Ground-state conditions on ⟨Z⟩ for the spin-1/2 XXZ model in a field on a bond-depleted pyrochlore lattice, J = (0.3, 1, 0.2, 0.5), Δ = 2, h = 2.5

Spins 1/2 with Pauli matrices X, Y, Z sit on an infinite pyrochlore lattice with 1/3 of its bonds removed. Its 3D cell has eight sites (A1, A2, B1, B2, C1 to C4), and C1(0,1,0) is C1 shifted by (0,1,0) cells. Each cell's 16 bonds form four symmetry classes:
class 1, J₁ = 0.3: B1–C2, B1–C4, B2–C1, B2–C3 (making three-site paths)
class 2, J₂ = 1: A1–C1(0,1,0), A1–C2(1,−1,0), A2–C3(0,0,1), A2–C4(−1,1,0) (making three-site paths)
class 3, J₃ = 0.2: A1–C1, A1–C2, A2–C3(0,1,1), A2–C4 (making three-site paths)
class 4, J₄ = 0.5: A1–B1, A1–B2, A2–B1, A2–B2(0,1,1) (making chains)
H = Σ J (XᵢXⱼ + YᵢYⱼ + Δ ZᵢZⱼ) − h Σ Zᵢ counts each bond once, with Δ = 2 and h = 2.5. Bound m(C), the mean of ⟨Z⟩ over the C sites, from both sides, for every periodic state that has the least energy per site, e.

Bounds and ranges are rounded outwards (lower ends down, upper ends up), and a tiny safety margin can shift even round values. Widths and percentages come from the printed numbers.

Let t₁, t₂, t₃, t₄ be the means of ⟨XX + YY⟩ over each class, z₁, z₂, z₃, z₄ those of ⟨ZZ⟩ over each class and m(A), m(B), m(C) those of ⟨Z⟩ over each letter's sites. Then e = 0.15 t₁ + 0.5 t₂ + 0.1 t₃ + 0.25 t₄ + 0.3 z₁ + z₂ + 0.2 z₃ + 0.5 z₄ − 0.625 m(A) − 0.625 m(B) − 1.25 m(C). Averaged over spin rotations about z, a bond has ⟨XX⟩ = ⟨YY⟩ = t/2. A ground state is stationary, ⟨[H, O]⟩ = 0 for any local O. It is also stable, ⟨P†[H, P]⟩ ≥ 0, as no local operator P can lower its energy (Bratteli–Kishimoto–Robinson). Both conditions are linear in the state, so they survive averaging over symmetries.

Call C1 site 0 and its neighbours B2, A1(0,−1,0), A1 sites 1 to 3. Then
  [H, X₀]/2i = −2.5 Y₀ + 0.6 Y₀Z₁ + 2Y₀Z₂ + 0.4 Y₀Z₃ − 0.3 Z₀Y₁ − Z₀Y₂ − 0.2 Z₀Y₃
  [H, Y₀]/2i = 2.5 X₀ − 0.6 X₀Z₁ − 2X₀Z₂ − 0.4 X₀Z₃ + 0.3 Z₀X₁ + Z₀X₂ + 0.2 Z₀X₃
For P = aX₀ + ibY₀, stability reads a²(2.5 m(C) − 0.6 z₁ − 2z₂ − 0.4 z₃ − 0.15 t₁ − 0.5 t₂ − 0.1 t₃) + 2ab(−2.5 + 0.6 m(B) + 2.4 m(A)) + b²(2.5 m(C) − 0.6 z₁ − 2z₂ − 0.4 z₃ − 0.15 t₁ − 0.5 t₂ − 0.1 t₃) ≥ 0 for all real a and b. In particular a = ±b gives 5m(C) − 1.2 z₁ − 4z₂ − 0.8 z₃ − 0.3 t₁ − t₂ − 0.2 t₃ − 5 + 1.2 m(B) + 4.8 m(A) ≥ 0 and 5m(C) − 1.2 z₁ − 4z₂ − 0.8 z₃ − 0.3 t₁ − t₂ − 0.2 t₃ + 5 − 1.2 m(B) − 4.8 m(A) ≥ 0.
Stationarity of Y₀X₁, with equivalent strings merged and C3 as site 4 and A2(0,−1,−1) as site 5, is
  0.3 m(C) − 0.3 m(B) − 2⟨X₀X₁Z₂⟩ + 0.6 ⟨X₀X₁Z₃⟩ + 0.6 ⟨Y₀Y₁Z₄⟩ + ⟨Y₀Y₁Z₅⟩ − 0.5 ⟨Y₀Z₁Y₃⟩ − 0.3 ⟨Y₀Z₁Y₄⟩ − 0.5 ⟨Y₀Z₁Y₅⟩ + ⟨Z₀X₁X₂⟩ + 0.2 ⟨Z₀X₁X₃⟩ = 0.

Any state bounds e from above. These repeat a unit along the given cell vectors, perhaps with commuting or disjoint gates on top, so that interval arithmetic can evaluate them on the infinite lattice.
optimized unit | repeated by | e ≤
eight unentangled spins | (1,0,0) (0,1,0) (0,0,1) | −2.65 + 10⁻⁶
eight spins with 16 commuting gates exp(−iθSᶻSᶻ), one a bond, in local axes | (1,0,0) (0,1,0) (0,0,1) | −2.8843
one 16-site cluster | (1,1,0) (1,0,1) (1,−1,0) | −2.8824
one 16-site cluster joined by four 4-site gates | (1,1,0) (1,0,1) (1,−1,0) | −2.8940

The matrix ⟨P†Q⟩ over any list of operators is positive semidefinite in every state. A ground state averaged over symmetries keeps its energy, so entries can be equated under translations and 4 point operations, and many vanish or coincide by spin symmetries and time reversal. Optimizing over the remaining entries, or moments, is a semidefinite program, whose dual certificate is verified in interval arithmetic. Lists are centred on A1, B1 and C1, with 1 included, and reach is the sum of an operator's sites' distances from the centre, in bonds. This positivity uses X, Y, Z to reach 2 (51+45+45); H's own bond strings to reach 2 (24+18+12); other Pauli strings on bonds to reach 2 (48+36+24). Stability uses X, Y, Z to reach 1 (21+15+12); bond strings to reach 1 (54+36+27). The equations come from those short products O of two listed operators whose commutator needs no new moment. Each row minimizes and maximizes m(C), and also e where no trial energy is assumed.
row | constraints | moments | equations | m(C) | width, of the possible 2 | e | seconds for m(C)
1 | positivity, and e at most the unentangled state's | 627 | 0 | 0.547 to 1.000 | 23% | ≥ −2.8992 | 0.8
2 | positivity, and e at most the best trial state's | 627 | 0 | 0.892 to 0.944 | 2.6% | ≥ −2.8992 | 0.9
3 | positivity and stationarity, with no trial state | 627 | 15 | −1.000 to 1.000 | 100% | −2.8991 to 4.5001 | 0.7
4 | row 3, and stability for P on one site | 627 | 15 | −0.817 to 0.978 | 90% | −2.8991 to −0.6456 | 0.9
5 | row 3, and stability for sums of one-site operators | 627 | 15 | −0.742 to 0.973 | 86% | −2.8991 to −0.6821 | 0.9
6 | row 5, with bond strings in those sums | 861 | 44 | −0.330 to 0.929 | 63% | −2.8991 to −1.3637 | 2
7 | row 6 without stationarity | 861 | 0 | −0.559 to 0.931 | 75% | −2.8992 to −1.2023 | 2
8 | row 6, and e at most the best trial state's | 861 | 44 | 0.907 to 0.927 | 1.0% | ≥ −2.8991 | 2
9 | row 8 with longer lists | 3555 | 143 | 0.920 to 0.925 | 0.25% | ≥ −2.8958 | 53

Row 9 takes products of spins two steps apart to reach 2 (207+126+117); three-spin products to reach 2 (405+162+81) for positivity and bond strings to reach 2 (72+54+36) for stability. The trial energy alone (row 2) leaves a window of 0.052, stability and stationarity alone (row 6) leave 1.259, and together (row 8) they leave 0.02. With no wavefunction at all, the conditions prove e ≤ −1.3637, which is weaker than even the unentangled state.

The rows' certificates aren't printed. Row 9 gives the best lower bound on e, and a trial state the best upper one. So −2.8958 ≤ e ≤ −2.8940. Diagonalizing 16 sites with periods (1,0,0) (1,−1,1) (1,−2,0) gives an uncertified −2.8964, which the lower bound rules out for the infinite lattice.
The result is 0.920 ≤ m(C) ≤ 0.925, from row 9. The unentangled state has 1.000, which is ruled out, and the best trial state has 0.925. Row 8 also bounds other symmetry-averaged means:
mean | proved range
t₁ | −0.035 to 0.025
t₂ | −0.758 to −0.723
t₃ | −0.139 to −0.034
XX on A1–C3 (2 steps apart) | −0.044 to 0.063
XX on A1–B2(0,1,0) (2 steps apart) | −0.025 to 0.061
XX on A1–B1(0,−1,0) (3 steps apart) | −0.168 to 0.155

At other fields, row 6 needs no trial state to give:
h | m(C) | e | width of e's range, relative to its lower end
1 | −0.854 to 0.928 | −2.1531 to −1.0824 | 50%
1.5 | −0.751 to 0.928 | −2.4001 to −1.0273 | 57%
2 | −0.578 to 0.929 | −2.6494 to −1.1099 | 58%
3 | 0.139 to 0.929 | −3.1490 to −1.7951 | 43%
3.5 | 0.719 to 0.929 | −3.3991 to −2.7149 | 20%
4.5 | 0.905 to 0.929 | −3.8994 to −3.8301 | 1.8%